Bazley against Temple for masses 2, 1 and 20 and charges −1, −1 and 4

In the 3D continuum (ħ = 1), three particles with masses 2, 1 and 20 and charges −1, −1 and 4 have
H = p₁²/4 + p₂²/2 + p₃²/40 + 1/r₁₂ − 4/r₁₃ − 4/r₂₃.
E is the bottom of the spectrum at zero total momentum.

Final and intermediate bounds are rounded outwards (lower ones down, upper ones up), with the masses around a fixed centre rounded up. Gaps come from the printed bounds.

1. Bazley's projection. Since p₃² = (p₁ + p₂)² = p₁²/2 − p₂² + 2((1/2)p₁ + p₂)², the kinetic energy is at least that of masses 1.91 and 1.06 around a fixed centre. Without 1/r₁₂ the ground state is exp(−7.64r₁₃ − 4.24r₂₃), at −15.28 − 8.48 = −23.76, and the next level is 6.36 higher. That alone gives E ≥ −23.76. The bare ground state has ⟨r₁₂⟩ = 3/15.28 + 3/8.48 − (3·7.64² + 7·7.64·4.24 + 3·4.24²)/(2·11.88³) ≤ 0.4142, so by Cauchy–Schwarz 1/r₁₂ is at least 1/0.4142 times its projector. That lifts this one state and leaves the next level where it is.
E ≥ −23.76 + min(1/0.4142, 6.36) ≥ −21.346. It also shows that H's second level is at least −17.4.

2. Unscreened exponents. For ψ = exp(−7.27r₁₃ − 3.81r₂₃),
Hψ/ψ = −22.1555 − 0.0015/r₁₃ + 0.0005/r₂₃ + 1/r₁₂ − 1.384935·cos θ, with θ the angle at 3.
1/r₁₃ has mean and standard deviation 7.27, and 1/r₂₃ has 3.81; cos θ has mean 0 and variance 1/3. These are independent. Particle 2's cloud has the potential 1/r − (3.81 + 1/r)e^(−7.62r), and ⟨1/r₁₂²⟩ = ∫k dk/((1 + k²/211.4116)(1 + k²/58.0644))².
⟨1/r₁₂⟩ = 7.27·3.81·(7.27² + 3·7.27·3.81 + 3.81²)/11.08³ ≈ 3.063909
⟨1/r₁₂²⟩ = 2·27.6987²·67.369/38.3368² − 8·27.6987⁴·ln(7.27/3.81)/38.3368³ ≈ 16.33540, so Var(1/r₁₂) ≈ 6.9479
⟨1/(r₁₂r₁₃)⟩ = 7.27²·3.81·14.89/11.08² ≈ 24.42356, so their covariance is about 2.1489
⟨1/(r₁₂r₂₃)⟩ = 3.81²·7.27·18.35/11.08² ≈ 15.77397, so their covariance is about 4.1005
⟨cos θ/r₁₂⟩ = 27.6987²/11.08³ ≈ 0.56403
H's mean is −22.1555 − 0.0015·7.27 + 0.0005·3.81 + 3.063909, between −19.101 and −19.100, so E ≤ −19.100. Its variance, about (0.0015·7.27)² + (0.0005·3.81)² + 1.384935²/3 + 6.9479 − 0.003·2.1489 + 0.001·4.1005 − 2.76987·0.56403, is at most 6.023.
Temple's inequality, mean − variance/(second level − mean), gives E ≥ −19.101 − 6.023/(19.100 − 17.4) ≥ −22.644.

3. Screened exponents. For ψ = exp(−7r₁₃ − 3.2r₂₃),
Hψ/ψ = −18.851 − 0.15/r₁₃ − 0.64/r₂₃ + 1/r₁₂ − 1.12·cos θ.
1/r₁₃ has mean and standard deviation 7, and 1/r₂₃ has 3.2.
⟨1/r₁₂⟩ = 7·3.2·(7² + 3·7·3.2 + 3.2²)/10.2³ ≈ 2.66890
⟨1/r₁₂²⟩ = 2·22.4²·59.24/38.76² − 8·22.4⁴·ln(7/3.2)/38.76³ ≈ 12.4963, so Var(1/r₁₂) ≈ 5.3733
⟨1/(r₁₂r₁₃)⟩ = 7²·3.2·13.4/10.2² ≈ 20.1953, so their covariance is about 1.5130
⟨1/(r₁₂r₂₃)⟩ = 3.2²·7·17.2/10.2² ≈ 11.8502, so their covariance is about 3.3097
⟨cos θ/r₁₂⟩ = 22.4²/10.2³ ≈ 0.47282
H's mean is −18.851 − 0.15·7 − 0.64·3.2 + 2.66890, between −19.281 and −19.280, so E ≤ −19.280. Its variance, about (0.15·7)² + (0.64·3.2)² + 1.12²/3 + 5.3733 − 0.3·1.5130 − 1.28·3.3097 − 2.24·0.47282, is at most 5.339.
Temple's inequality gives E ≥ −19.281 − 5.339/(19.280 − 17.4) ≥ −22.121.

4. Retuned exponents, aimed at Temple's bound. For ψ = exp(−7.2r₁₃ − 3.4r₂₃),
Hψ/ψ = −20.325 − 0.04/r₁₃ − 0.43/r₂₃ + 1/r₁₂ − 1.224·cos θ.
1/r₁₃ has mean and standard deviation 7.2, and 1/r₂₃ has 3.4.
⟨1/r₁₂⟩ = 7.2·3.4·(7.2² + 3·7.2·3.4 + 3.4²)/10.6³ ≈ 2.8125929
⟨1/r₁₂²⟩ = 2·24.48²·63.4/40.28² − 8·24.48⁴·ln(7.2/3.4)/40.28³ ≈ 13.850045, so Var(1/r₁₂) ≈ 5.939366
⟨1/(r₁₂r₁₃)⟩ = 7.2²·3.4·14/10.6² ≈ 21.961410, so their covariance is about 1.710741
⟨1/(r₁₂r₂₃)⟩ = 3.4²·7.2·17.8/10.6² ≈ 13.185561, so their covariance is about 3.622745
⟨cos θ/r₁₂⟩ = 24.48²/10.6³ ≈ 0.5031590
H's mean is −20.325 − 0.04·7.2 − 0.43·3.4 + 2.8125929, between −19.263 and −19.262, so E ≤ −19.262. Its variance, about (0.04·7.2)² + (0.43·3.4)² + 1.224²/3 + 5.939366 − 0.08·1.710741 − 0.86·3.622745 − 2.448·0.5031590, is at most 4.175.
Temple's inequality gives E ≥ −19.263 − 4.175/(19.262 − 17.4) ≥ −21.506.

Result: −21.346 ≤ E ≤ −19.280. Relative to the trial state's total binding, 19.280, the gaps are 23.2% (no repulsion), 10.7% (Bazley), 17.4% (Temple, unscreened exponents), 14.7% (Temple, screened exponents) and 11.5% (Temple, retuned exponents). A large basis gives −19.318 (uncertified), 2.028 above the lower bound and 0.038 below the upper. By Eckart's inequality, the ground state's weight in exp(−7r₁₃ − 3.2r₂₃) is at least (19.280 − 17.4)/(21.346 − 17.4) ≥ 0.47.

Second case. Three particles with masses 2, 1 and 20 and charges −1/2, −1 and 4 have
H = p₁²/4 + p₂²/2 + p₃²/40 + 1/(2r₁₂) − 2/r₁₃ − 4/r₂₃.

1. Bazley's projection. Dropping p₃²/40 leaves the masses 2 and 1 around a fixed centre. Without 1/(2r₁₂) the ground state is exp(−4r₁₃ − 4r₂₃), at −4 − 8 = −12, and the next level is 3 higher. That alone gives E ≥ −12. The bare ground state has ⟨r₁₂⟩ = 35/(16·4) = 35/64, so by Cauchy–Schwarz 1/(2r₁₂) is at least (1/2)/(35/64) times its projector.
E ≥ −12 + min((1/2)/(35/64), 3) = −388/35 ≥ −11.086. It also shows that H's second level is at least −9.

2. Unscreened exponents. For ψ = exp(−3.64r₁₃ − 3.81r₂₃),
Hψ/ψ = −11.2645925 + 0.002/r₁₃ + 0.0005/r₂₃ + 1/(2r₁₂) − 0.69342·cos θ, with θ the angle at 3.
1/r₁₃ has mean and standard deviation 3.64, and 1/r₂₃ has 3.81; cos θ has mean 0 and variance 1/3. These are independent. Particle 2's cloud has the potential 1/r − (3.81 + 1/r)e^(−7.62r), and ⟨1/r₁₂²⟩ = ∫k dk/((1 + k²/52.9984)(1 + k²/58.0644))².
⟨1/r₁₂⟩ = 3.64·3.81·(3.64² + 3·3.64·3.81 + 3.81²)/7.45³ ≈ 2.32667
⟨1/r₁₂²⟩ = 2·13.8684²·27.7657/1.2665² − 8·13.8684⁴·ln(3.81/3.64)/1.2665³ ≈ 9.23982, so Var(1/r₁₂) ≈ 3.8264
⟨1/(r₁₂r₁₃)⟩ = 3.64²·3.81·11.26/7.45² ≈ 10.2413, so their covariance is about 1.7722
⟨1/(r₁₂r₂₃)⟩ = 3.81²·3.64·11.09/7.45² ≈ 10.5577, so their covariance is about 1.6931
⟨cos θ/r₁₂⟩ = 13.8684²/7.45³ ≈ 0.46514
H's mean is −11.2645925 + 0.002·3.64 + 0.0005·3.81 + (1/2)·2.32667, between −10.093 and −10.092, so E ≤ −10.092. Its variance, about (0.002·3.64)² + (0.0005·3.81)² + 0.69342²/3 + (1/4)·3.8264 + 0.002·1.7722 + 0.0005·1.6931 − 0.69342·0.46514, is at most 0.7988.
Temple's inequality, mean − variance/(second level − mean), gives E ≥ −10.093 − 0.7988/(10.092 − 9) ≥ −10.825.

3. Screened exponents. For ψ = exp(−3.3r₁₃ − 3.7r₂₃),
Hψ/ψ = −10.182 − 0.185/r₁₃ − 0.115/r₂₃ + 1/(2r₁₂) − 0.6105·cos θ.
1/r₁₃ has mean and standard deviation 3.3, and 1/r₂₃ has 3.7.
⟨1/r₁₂⟩ = 3.3·3.7·(3.3² + 3·3.3·3.7 + 3.7²)/7³ ≈ 2.17893
⟨1/r₁₂²⟩ = 2·12.21²·24.58/2.8² − 8·12.21⁴·ln(3.7/3.3)/2.8³ ≈ 8.10812, so Var(1/r₁₂) ≈ 3.3604
⟨1/(r₁₂r₁₃)⟩ = 3.3²·3.7·10.7/7² ≈ 8.79868, so their covariance is about 1.6082
⟨1/(r₁₂r₂₃)⟩ = 3.7²·3.3·10.3/7² ≈ 9.49639, so their covariance is about 1.4343
⟨cos θ/r₁₂⟩ = 12.21²/7³ ≈ 0.43465
H's mean is −10.182 − 0.185·3.3 − 0.115·3.7 + (1/2)·2.17893, between −10.129 and −10.128, so E ≤ −10.128. Its variance, about (0.185·3.3)² + (0.115·3.7)² + 0.6105²/3 + (1/4)·3.3604 − 0.185·1.6082 − 0.115·1.4343 − 0.6105·0.43465, is at most 0.7903.
Temple's inequality gives E ≥ −10.129 − 0.7903/(10.128 − 9) ≥ −10.830.

4. Retuned exponents, aimed at Temple's bound. For ψ = exp(−3.5r₁₃ − 3.75r₂₃),
Hψ/ψ = −10.7515625 − 0.075/r₁₃ − 0.0625/r₂₃ + 1/(2r₁₂) − 0.65625·cos θ.
1/r₁₃ has mean and standard deviation 3.5, and 1/r₂₃ has 3.75.
⟨1/r₁₂⟩ = 3.5·3.75·(3.5² + 3·3.5·3.75 + 3.75²)/7.25³ ≈ 2.262393
⟨1/r₁₂²⟩ = 2·13.125²·26.3125/1.8125² − 8·13.125⁴·ln(3.75/3.5)/1.8125³ ≈ 8.737517, so Var(1/r₁₂) ≈ 3.6191
⟨1/(r₁₂r₁₃)⟩ = 3.5²·3.75·11/7.25² ≈ 9.613555, so their covariance is about 1.6952
⟨1/(r₁₂r₂₃)⟩ = 3.75²·3.5·10.75/7.25² ≈ 10.06614, so their covariance is about 1.5822
⟨cos θ/r₁₂⟩ = 13.125²/7.25³ ≈ 0.45205
H's mean is −10.7515625 − 0.075·3.5 − 0.0625·3.75 + (1/2)·2.262393, between −10.118 and −10.117, so E ≤ −10.117. Its variance, about (0.075·3.5)² + (0.0625·3.75)² + 0.65625²/3 + (1/4)·3.6191 − 0.075·1.6952 − 0.0625·1.5822 − 0.65625·0.45205, is at most 0.6495.
Temple's inequality gives E ≥ −10.118 − 0.6495/(10.117 − 9) ≥ −10.700.

Result: −10.700 ≤ E ≤ −10.128. Relative to the trial state's total binding, 10.128, the gaps are 18.5% (no repulsion), 9.5% (Bazley), 6.9% (Temple, unscreened exponents), 6.9% (Temple, screened exponents) and 5.6% (Temple, retuned exponents). A large basis gives −10.142 (uncertified). By Eckart's inequality, the ground state's weight in exp(−3.3r₁₃ − 3.7r₂₃) is at least (10.128 − 9)/(10.700 − 9) ≥ 0.66.